Sum-rule bounds on the polarizability of HPF⁺

HPF⁺ lies in the yz plane, with z pointing from P to F and H on the +y side. It has P–H = 1.45 Å, P–F = 1.55 Å and ∠HPF = 97°. Ĥ is the Coulomb Hamiltonian of 8 electrons (16 more are frozen) in 8 orbitals: 8a′² 2a″² 9a′² 10a′² of Hartree–Fock (RHF) in aug-cc-pVDZ, and the 4 virtual combinations spanning their coupled response to an electric field along z. Its rounded integrals define a finite-basis problem, not the continuum one. Energies are in Eh, with totals counted from E(RHF) = −440.424 Eh. The Fock levels are 8a′ −1.011 (80% on F), 2a″ −0.976 (92% on F), 9a′ −0.950 (50% on F), 10a′ −0.741 (68% on P), v₁ −0.111, v₂ −0.100, v₃ 0.095 and v₄ 0.489. Percentages are uncertified weights of orbitals on atoms and, below, of vectors in excitations i → a of the RHF determinant (only the largest are listed).

ψ is the lowest of 924 ¹A′ states (in Cs). An excited state n, at ω above it, has strength s = |⟨n|Z|ψ⟩|², where Z sums the electrons' coordinates. Bound α_zz = 2Σs/ω in atomic units, from the sums m_k = Σsωᵏ, which are expectation values in ψ, and a sharp floor under ω. Bounds are rounded outwards. Widths are taken from the printed bounds; other table entries, intermediate steps and diagnostics use unrounded values.

Z takes ψ into 923 excited ¹A′ states, as 34% 9a′ → v₂, 24% 10a′ → v₃ and 16% 2a″ → v₁. The lowest (96% 10a′ → v₂) has ω ≥ Δ = 0.347. Both ψ and Δ come from an untimed diagonalization, and are then verified. The sums are m₀ = 5.39049, m₁ = 3.42071, m₂ = 2.28523 and m₃ = 1.65705. Putting every ω at Δ gives Unsöld's α_zz ≤ 2m₀/Δ = 10.781/0.347 ≈ 31.1. The mean is a₁ = m₁/m₀ = 0.63458, so by convexity α_zz ≥ 10.781/0.63458 ≈ 16.9. With the variance b₁² = m₂/m₀ − a₁² ≈ 0.02124, the worst case is a 2×2 matrix with elements a₁, b₁ and a* that has one level at Δ. That needs a* = 0.347 + 0.02124/(0.63458 − 0.347) ≈ 0.4209, so α_zz ≤ 10.781/(0.63458 − 0.02124/0.4209) ≈ 18.5. From m₃ the true element is a₂ ≈ 1.172, and 10.781/(0.63458 − 0.02124/1.172) ≈ 17.48 is a lower bound again. In general the sums through m_2k fix k Lanczos steps, and α_zz = 2m₀/(a₁ − b₁²/(a₂ − b₂²/…)). As the derivatives of 1/ω alternate in sign, this is too low when cut off after a_k (Gauss), and too high when closed by the a* that puts a pole at Δ (Radau):
k | a_k | b_k | a* | α_zz ≥ | ≤ | width/middle
1 | 0.6346 | 0.1457 | 0.4209 | 16.9 | 18.5 | 9.0%
2 | 1.172 | 0.6214 | 0.8609 | 17.48 | 17.82 | 1.9%
3 | 1.766 | 0.8583 | 1.160 | 17.607 | 17.703 | 0.54%
4 | 1.864 | 1.094 | 2.047 | 17.652 | 17.688 | 0.20%
5 | 3.051 | 1.411 | 2.330 | 17.671 | 17.684 | 0.074%
6 | 3.731 | 1.701 | 2.413 | 17.6772 | 17.6818 | 0.026%

The 6 steps take 13 ms. At k = 2, Gauss puts the rounded strengths 5.065 at 0.598 and 0.326 at 1.209, and Radau 0.509 at 0.347, 4.815 at 0.651 and 0.066 at 1.670. The uncertified spectrum's main lines are 0.237 at 0.348 (96% 10a′ → v₂), 3.94 at 0.612 (45% 9a′ → v₂) and 0.485 at 0.765 (95% 9a′ → v₃). Radau's pole at Δ gives 16% of its bound, and the real level 7.7% of α_zz. The upper side has 41% of the unrounded slack. The oscillator strengths sum to 2m₁ = 6.84, against 8 active electrons.

For comparison, coupled Hartree–Fock with all electrons and all of aug-cc-pVDZ gives α_zz = 18.6 (uncertified). At a frequency ν < 0.347, 2/ω becomes 1/(ω − ν) + 1/(ω + ν). At k = 6, the ν² coefficient of α_zz lies in [53.61, 54.08], and α_zz(ν) in:
ν | k = 1 | k = 2 | k = 6
0.1 | [17.4, 19.3] | [17.98, 18.44] | [18.234, 18.245]
0.21 | [19.0, 23.3] | [19.8, 21.3] | [20.533, 20.618]
0.31 | [22.3, 46.5] | [23.7, 33.8] | [26.5, 28.8]